A ring of 24 squares around 1/2 of a flux quantum

· · · · A · ·
· · · · B C ·
· · D E F G H
I J K L M · ·
N O P ○ Q · ·
R S T U V · ·
· · W X · · ·

A flux f = 1/2 threads the hole ○, and the lettered unit squares are field-free, with Neumann walls. Bound the lowest eigenvalue λ₁ of the continuum magnetic Laplacian.

Bounds, including those on the difference between two levels, are rounded outwards (lower ones down, upper ones up). Gaps and that difference come from the printed bounds.

For an upper bound, let ψ have constant modulus, and let its phase change only across the strips from the hole to the outside: Q of length 1; EL and UX of length 2; NOP of length 3. They add like resistors, to Σ1/length = 7/3, so λ₁ ≤ π²/(24×7/3) ≤ 0.177.

From below, split ψ into its means on the squares and a remainder, which costs at least π². That gives 1/λ₁ ≤ 1/a + 1/π², where a is the lowest level of the squares' graph Laplacian, with the phase π on TU and WX. Less 0.0397, that matrix has these Gaussian pivots:

square | neighbours | diagonal | pivot
A | B | 0.9603 | 0.960
B | A C F | 2.9603 | 1.919
C | B G | 1.9603 | 1.439
D | E K | 1.9603 | 1.960
E | D F L | 2.9603 | 2.450
F | B E G M | 3.9603 | 2.842
G | C F H | 2.9603 | 1.613
H | G | 0.9603 | 0.340
I | J N | 1.9603 | 1.960
J | I K O | 2.9603 | 2.450
K | D J L P | 3.9603 | 2.903
L | E K M | 2.9603 | 1.869
M | F L Q | 2.9603 | 1.185
N | I O R | 2.9603 | 2.319
O | J N P S | 3.9603 | 2.777
P | K O T | 2.9603 | 1.783
Q | M V | 1.9603 | 1.015
R | N S | 1.9603 | 1.355
S | O R T | 2.9603 | 1.214
T | P S U W | 3.9603 | 1.498
U | T V X | 2.9603 | 2.293
V | Q U | 1.9603 | 0.507
W | T X | 1.9603 | 1.009
X | U W | 1.9603 | 0.0066

All 24 are positive, so a > 0.0397 and λ₁ ≥ 0.0395. On Crouzeix–Raviart triangles of diameter h:

h | edges | Liu's bound | linear Ritz | gap/Ritz | time
1 | 160 | 0.0436 | 0.0570 | 24% | 30 ms
1/2 | 608 | 0.0472 | 0.0526 | 10% | 60 ms
1/4 | 2368 | 0.0487 | 0.0509 | 4.3% | 0.1 s
1/8 | 9344 | 0.04935 | 0.05020 | 1.7% | 0.4 s

Given Liu's bound on a higher level, Lehmann–Goerisch with quartic elements encloses two.

f | graph bound | given | λ₁ | λ₂ | strips' bound
1/10 | 0.00256 | λ₃ ≥ 0.399 | 0.003236 to 0.003237 | 0.1458 to 0.1459 | π²/1400 ≤ 0.00705
1/5 | 0.00996 | λ₃ ≥ 0.384 | 0.01253 to 0.01254 | 0.1382 to 0.1383 | π²/350 ≤ 0.0282
3/10 | 0.0210 | λ₃ ≥ 0.368 | 0.02649 to 0.02651 | 0.1261 to 0.1262 | 9π²/1400 ≤ 0.0635
2/5 | 0.0331 | λ₃ ≥ 0.357 | 0.04176 to 0.04177 | 0.1122 to 0.1123 | 2π²/175 ≤ 0.113
9/20 | 0.0377 | λ₃ ≥ 0.354 | 0.04751 to 0.04752 | 0.1068 to 0.1069 | 81π²/5600 ≤ 0.143
1/2 | 0.0395 | λ₃ ≥ 0.353 | 0.04976 to 0.04978 | 0.1046 to 0.1047 | π²/56 ≤ 0.177

At f = 1/2 they avoid crossing by 0.0548 to 0.0550, and the lower quartic state has these probabilities, in percent and uncertified:

   ·    ·    ·    ·  7.8    ·    ·
   ·    ·    ·    ·  7.0  7.3    ·
   ·    ·  4.9  5.0  5.6  6.8  7.6
 4.8  4.6  4.4  4.1  3.3    ·    ·
 4.5  4.1  3.5    ○  0.8    ·    ·
 4.2  3.6  2.3  0.8 <0.1    ·    ·
   ·    ·  1.8  1.2    ·    ·    ·